Ground-state phase diagram of the Ising model on the square-octagon lattice

The infinite square-octagon lattice consists of the integer points (x, y) with exactly one coordinate divisible by 3, with metric R² = x² + y². Each site has a spin σ = ±1, and H = Σ J σᵢσⱼ − Σ h σᵢ, counting each pair once, with couplings labelled by symmetry class.

class | R² | example | pairs per site
1 | 1 | (1,0) to (2,0) | 1/2
2 | 2 | (1,0) to (0,1) | 1
4 | 5 | (2,0) to (0,1) | 2

Bound the ground-state energy per site, E₀, for all real J₁, J₂, J₄ and h.

With spatial averages M = ⟨σ⟩ and C = ⟨σᵢσⱼ⟩, the energy per site is E = −hM + (1/2)J₁C₁ + J₂C₂ + 2J₄C₄. An inequality that holds in every state of a small cluster can be averaged over all the cluster's symmetry images. That makes it a linear constraint on these moments in any configuration, periodic or not. Below, a, b, c, … are the values on a cluster's sites, in order, and brackets give the classes of their pairs. A star marks the image under reversal of all spins.

On the pair a (2,0), b (0,1) [in class 4], L₁ = ⟨(1−a)(1−b)⟩ = 1 − 2M + C₄ ≥ 0.
On (1,0), (0,1) [in class 2], L₂ = ⟨(1−a)(1−b)⟩ = 1 − 2M + C₂ ≥ 0.
On (1,0), (2,0) [in class 1], L₃ = ⟨(1−a)(1−b)⟩ = 1 − 2M + C₁ ≥ 0.
On the triangle a (1,0), b (2,0), c (0,1) [ab in class 1; ac in 2; bc in 4], ⟨(b+c−a)²⟩ = 3 − 2C₁ − 2C₂ + 2C₄ ≥ 1, as the sum is odd, so L₄ = 1 − C₁ − C₂ + C₄ ≥ 0.
On the sites of L₄, (a−b+c)² ≥ 1 gives L₅ = 1 − C₁ + C₂ − C₄ ≥ 0.
On the sites of L₄, (a+b−c)² ≥ 1 gives L₆ = 1 + C₁ − C₂ − C₄ ≥ 0.
On the sites of L₄, (a+b+c)² ≥ 1 gives L₇ = 1 + C₁ + C₂ + C₄ ≥ 0.
On a (1,0), b (2,0), c (0,1), d (3,1), e (0,2), f (3,2), g (1,3), k (2,3), add these lines, whose means follow the arrows:
  −2(a + b + c + d + e + f + g + k) → −16M
  ab + ce + df + gk → 4C₁
  ac + bd + eg + fk → 4C₂
  ad + ae + bc + bf + cg + dk + ek + fg → 8C₄
Over 2⁸ states the least sum is −8, so L₈ = 2 − 4M + C₁ + C₂ + 2C₄ ≥ 0.

These and their starred images enclose a polytope with 9 vertices, listed here up to reversal. As E is linear, its least value at a vertex bounds E₀ from below.

vertex | k with Lₖ = 0 | M | C₁ | C₂ | C₄ | E
I | 1, 2, 3, 4, 5, 6 | 1 | 1 | 1 | 1 | (J₁ + 2J₂ + 4J₄ − 2h)/2
II | 1, 2, 3, 8 | 1/2 | 0 | 0 | 0 | −h/2
III | 1, 1*, 2, 2*, 4, 5, 7, 8, 8* | 0 | 1 | −1 | −1 | (J₁ − 2J₂ − 4J₄)/2
IV | 2, 3, 7, 8 | 1/4 | −1/2 | −1/2 | 0 | (−J₁ − 2J₂ − h)/4
V | 1, 1*, 3, 3*, 4, 6, 7, 8, 8* | 0 | −1 | 1 | −1 | (2J₂ − J₁ − 4J₄)/2
VI | 2, 2*, 3, 3*, 5, 6, 7 | 0 | −1 | −1 | 1 | (4J₄ − J₁ − 2J₂)/2

Periodic structures realize these:
I: σ = +1 everywhere.
II: σ = −1 only where y ≡ 1 mod 3 (4-site cell).
III: σ = −1 only where x ≡ 1, 2 mod 3 (4-site cell).
IV: σ = −1 only where 2x + 3y ≡ 0, 2 mod 6 (8-site cell).
V: σ = −1 only where x + y ≡ 0 mod 2 (8-site cell).
VI: σ = −1 only where 3x + y ≡ 0, 1, 5 mod 6 (8-site cell).

As all 9 are realized, the bound is always exact. A realized vertex is a ground state wherever no adjacent vertex (in brackets) is lower, for example:
IV: J₁ + 2J₂ ≥ h (II), 3J₁ + h ≥ 2J₂ + 8J₄ (III), 6J₂ + h ≥ J₁ + 8J₄ (V), 8J₄ + h ≥ J₁ + 2J₂ (VI).
V: J₁ + 4J₄ ≥ h (I), J₁ + 4J₄ + h ≥ 0 (I*), J₁ + 4J₄ ≥ 2J₂ + h (II), J₁ + 4J₄ + h ≥ 2J₂ (II*), J₁ ≥ 2J₂ (III), J₁ + 8J₄ ≥ 6J₂ + h (IV), J₁ + 8J₄ + h ≥ 6J₂ (IV*), 2J₄ ≥ J₂ (VI).
VI: J₁ + 2J₂ ≥ h (I), J₁ + 2J₂ + h ≥ 0 (I*), J₁ ≥ 4J₄ (III), J₁ + 2J₂ ≥ 8J₄ + h (IV), J₁ + 2J₂ + h ≥ 8J₄ (IV*), J₂ ≥ 2J₄ (V).

The last table starts from the box in which each moment has its own range, and admits the Lₖ by cluster size. It counts the region's vertices and those that a structure realizes. The searches whose results were kept took 0.05 s, with candidate clusters and inequalities already listed.

inequalities | vertices | realized | relative volume
none | 16 | 2 | 9.14
up to 2 sites | 9 | 5 | 2.29
up to 3 sites | 7 | 5 | 1.02
up to 8 sites | 9 | 9 | 1.00